Ground-state phase diagram of the hard-core lattice gas on the checkerboard lattice

The infinite checkerboard lattice consists of the integer points (x, y) with x + y odd, with metric R² = x² + y². Only symmetries that also keep the grid of points with x and y both even count. Each site has an occupation n = 0 or 1, and H = Σ V nᵢnⱼ − Σ μ nᵢ, counting each pair once, with couplings labelled by symmetry class. No two particles may form a pair of class 1 or 2.

class | R² | example | pairs per site
1 | 2 | (1,0) to (0,1) | 2
2 | 4 | (−1,0) to (1,0) | 1
2′ | 4 | (0,1) to (2,1) | 1
4 | 10 | (3,0) to (0,1) | 4
5 | 16 | (−3,0) to (1,0) | 1

Bound the ground-state energy per site, E₀, for all real V₂′, V₄, V₅ and μ.

With spatial averages θ = ⟨n⟩ and P = ⟨nᵢnⱼ⟩, the energy per site is E = −μθ + V₂′P₂′ + 4V₄P₄ + V₅P₅. An inequality that holds in every state of a small cluster can be averaged over all the cluster's symmetry images. That makes it a linear constraint on these moments in any configuration, periodic or not. Below, a, b, c, … are the values on a cluster's sites, in order, and brackets give the classes of their pairs.

On the triangle a (1,0), b (−2,1), c (0,1) [ac excluded; bc in class 2′; ab in 4], the integer N = a−b+c has ⟨N⟩ = θ and ⟨N²⟩ = 3θ − 2P₂′ − 2P₄, so N(N−1) ≥ 0 gives L₁ = θ − P₂′ − P₄ ≥ 0.
On the 4-site cluster a (0,−1), b (−3,0), c (1,0), d (0,1) [ac, ad, cd excluded; ab, bd in 4; bc in 5], N = a−b+c+d has ⟨N⟩ = 2θ and ⟨N²⟩ = 4θ − 4P₄ − 2P₅, so N(N−1) ≥ 0 gives L₂ = θ − 2P₄ − P₅ ≥ 0.
On a (0,−1), b (−1,0), c (1,0), d (3,0), e (0,1) [ab, ac, ae, bc, be, cd, ce excluded; ad, de in 4; bd in 5], N = a+b+c+d+e has ⟨N⟩ = 5θ and ⟨N²⟩ = 5θ + 4P₄ + 2P₅, so (N−1)(N−2) ≥ 0 gives L₃ = 1 − 5θ + 2P₄ + P₅ ≥ 0.
On a (0,−1), b (2,−1), c (−1,0), d (1,0), e (3,0), f (0,1), g (−1,2), k (0,3), add these lines, whose means follow the arrows:
  −(a + c + d + e + f + k) → −6θ
  ae + ag + bc + ck + dk + ef → 6P₄
  ak + ce → 2P₅
  ek − bg → 0, in a further class 6, with R² = 18
Over 33 allowed states the least sum is −1, so L₄ = 1 − 6θ + 6P₄ + 2P₅ ≥ 0.
On a (0,−1), b (2,−1), c (−1,0), d (1,0), e (3,0), f (0,1), g (2,1), k (−1,2), l (1,2), m (0,3), add:
  −(b + k) − 2(e + m) − 3(a + c + d + f) → −18θ
  ab + ck → 2P₂′
  2(ae + ak + bc + cm + dm + ef) + al + cg − (bl + gk) → 12P₄
  3(am + ce) → 6P₅
  bf + dk − (el + gm) → 0, in a further class 3, with R² = 8
  em − bk → 0, in class 6
Over 53 allowed states the least sum is −3, so L₅ = 3 − 18θ + 2P₂′ + 12P₄ + 6P₅ ≥ 0.

These, with the obvious P₂′ ≥ 0, P₄ ≥ 0 and P₅ ≥ 0, enclose a polytope with 8 vertices. As E is linear, its least value at a vertex bounds E₀ from below.

vertex | k with Lₖ = 0 | θ | P₂′ | P₄ | P₅ | E
I | 1, 2 | 0 | 0 | 0 | 0 | 0
II | 1, 2, 3, 4 | 1/4 | 1/4 | 0 | 1/4 | (V₂′ + V₅ − μ)/4
III | 2, 3, 4, 5 | 1/4 | 0 | 0 | 1/4 | (V₅ − μ)/4
IV | 1, 4 | 1/6 | 1/6 | 0 | 0 | (V₂′ − μ)/6
V | 4, 5 | 1/6 | 0 | 0 | 0 | −μ/6
VI | 2, 3, 5 | 1/4 | 0 | 1/8 | 0 | (2V₄ − μ)/4
VII | 1, 2, 3 | 1/4 | 1/8 | 1/8 | 0 | (V₂′ + 4V₄ − 2μ)/8
VIII | 1, 3, 4, 5 | 2/9 | 1/6 | 1/18 | 0 | (3V₂′ + 4V₄ − 4μ)/18

Periodic structures realize these:
I: the empty lattice.
II: particles only where y ≡ 1 mod 4 (4-site cell).
III: particles only at (1,0), with periods (2,2), (2,−2) (4-site √2×√2 cell).
IV: particles only where y ≡ 1 mod 6 (6-site cell).
V: particles only where 2x + y ≡ 1 mod 6 (6-site cell).
VI: particles only where 3x + y ≡ 1 mod 8 (8-site cell).
VII: particles only at (3,0), (−2,1), (0,1), (3,2), with periods (4,4), (4,−4) (16-site 2√2×2√2 cell).
VIII: particles only at (0,1), (2,1), (4,1), (−1,4), with periods (6,0), (0,6) (18-site 3×3 cell).

As all 8 are realized, the bound is always exact. A realized vertex is a ground state wherever no adjacent vertex (in brackets) is lower, for example:
VI: μ ≥ 2V₄ (I), V₅ ≥ 2V₄ (III), μ ≥ 6V₄ (V), V₂′ ≥ 0 (VII), 6V₂′ + μ ≥ 10V₄ (VIII).
VII: 2μ ≥ V₂′ + 4V₄ (I), V₂′ + 2V₅ ≥ 4V₄ (II), V₂′ ≤ 0 (VI), 3V₂′ + 2μ ≥ 20V₄ (VIII).
VIII: 3V₂′ + 9V₅ ≥ 8V₄ + μ (II), 9V₅ ≥ 6V₂′ + 8V₄ + μ (III), μ ≥ 4V₄ (IV), μ ≥ 3V₂′ + 4V₄ (V), 10V₄ ≥ 6V₂′ + μ (VI), 20V₄ ≥ 3V₂′ + 2μ (VII).

The last table starts from the box in which each moment has its own range, and admits the Lₖ by cluster size. It counts the region's vertices and those that a structure realizes. The searches whose results were kept took 0.2 s, with candidate clusters and inequalities already listed.

inequalities | vertices | realized | relative volume
none | 16 | 1 | 7660
up to 3 sites | 8 | 1 | 1280
up to 4 sites | 7 | 1 | 399
up to 5 sites | 7 | 5 | 1.15
up to 8 sites | 9 | 8 | 1.03
up to 10 sites | 8 | 8 | 1.00